A two-dimensional donor in a magnetic field, with a flux line: moment bounds

In effective atomic units H = ½(p + A)² − 1/r in the continuum plane, with A_φ = ½r + 0.5/r and no spin. Enclose E, the lowest level that goes as e^(imφ) with m = −3 and vanishes at the origin.

Bounds are rounded outwards (lower ones down, upper ones up). Gaps and percentages come from the printed numbers.

The radial potential is 3.125/r² − 1/r − 1.25 + 0.125r². Without the charge, the lowest radial function is g = r^(5/2) exp(−0.25r²), at 0.5. Write E = 0.5 − b. Then b > 0, and dropping the r² term gives b ≤ 65/36.

The true radial function ψ is positive, so μⱼ = ∫rʲgψ dr are moments of a positive measure. Testing the equation against rʲg gives (b + ½j)μⱼ₊₁ = μⱼ + ½j(j + 5)μⱼ₋₁. From μ₀ = 1,
  μ₁ = 1/b
  μ₂ = (μ₁ + 3μ₀)/(b + 0.5) = (2 + 6b)/[b(1 + 2b)]
  μ₃ = (μ₂ + 7μ₁)/(b + 1) = (9 + 20b)/[b(1 + 2b)(1 + b)]
  μ₄ = (μ₃ + 12μ₂)/(b + 1.5) = (66 + 232b + 144b²)/[b(1 + 2b)(1 + b)(3 + 2b)]
  μ₅ = (μ₄ + 18μ₃)/(b + 2) = (552 + 1636b + 864b²)/[b(1 + 2b)(1 + b)(3 + 2b)(2 + b)]
  μ₆ = (μ₅ + 25μ₄)/(b + 2.5) = (7704 + 29772b + 27728b² + 7200b³)/[b(1 + 2b)(1 + b)(3 + 2b)(2 + b)(5 + 2b)]

So every Hankel determinant of the moments is positive. Each is cleared of positive factors here, and solved within the interval left so far.
  μ₀μ₂ − μ₁²: −1 + 6b² > 0, so b ≥ 0.40824.
  μ₁μ₃ − μ₂²: 5 + 10b − 20b² − 36b³ > 0, so b ≤ 0.51317.
  3×3, from μ₀ to μ₄: 18 + 7b − 364b² − 576b³ + 1152b⁴ + 2792b⁵ + 1296b⁶ > 0, so b ≥ 0.43956.
  3×3, from μ₁ to μ₅: 702 + 7071b + 22160b² + 5116b³ − 102288b⁴ − 200496b⁵ − 142112b⁶ − 34560b⁷ > 0, so b ≤ 0.44428.
  4×4, from μ₀ to μ₆: 26244 + 365220b + 1578369b² + 829112b³ − 12641528b⁴ − 36478128b⁵ − 20254224b⁶ + 78572224b⁷ + 185570592b⁸ + 186412800b⁹ + 100394880b¹⁰ + 28193280b¹¹ + 3234816b¹² > 0, so b ≥ 0.44167.

To illustrate, take b a little off the final result. At b = 0.438, μ₁ to μ₄ are 2.28311, 5.63231, 15.0306 and 42.6307, and the matrix from μ₀ has pivots 1.00, 0.420 and −0.33. At b = 0.445, μ₁ to μ₅ are 2.24719, 5.55258, 14.7287, 41.8302 and 125.540, and the matrix from μ₁ has pivots 2.25, 1.01 and −0.30. So both are excluded.

Exact root isolation continues this, with abs(b) taken at the last upper bound:
last moment | degree in b | b ≥ | b ≤ | gap/abs(b) | seconds
μ₂ | 2 | 0.4 | 1.9 | 3.4 | <0.001
μ₃ | 3 | 0.40 | 0.52 | 0.27 | 0.001
μ₄ | 6 | 0.439 | 0.514 | 0.17 | 0.003
μ₅ | 7 | 0.4395 | 0.4443 | 0.011 | 0.004
μ₆ | 12 | 0.4416 | 0.4443 | 0.0061 | 0.006
μ₇ | 14 | 0.44167 | 0.44195 | 6.3e-4 | 0.008
μ₈ | 20 | 0.44181 | 0.44195 | 3.2e-4 | 0.01
μ₉ | 22 | 0.441816 | 0.441833 | 3.8e-5 | 0.02
μ₁₀ | 30 | 0.4418250 | 0.4418326 | 1.7e-5 | 0.03
μ₁₁ | 33 | 0.4418250 | 0.4418262 | 2.7e-6 | 0.05
μ₁₂ | 42 | 0.44182564 | 0.44182611 | 1.1e-6 | 0.1
μ₁₃ | 45 | 0.441825649 | 0.441825722 | 1.7e-7 | 0.1
So 0.058174278 ≤ E ≤ 0.058174351. First-order theory gives b ≈ √0.5·Γ(3)/Γ(7/2) ≈ 0.4255, which understates the binding by 3.7%.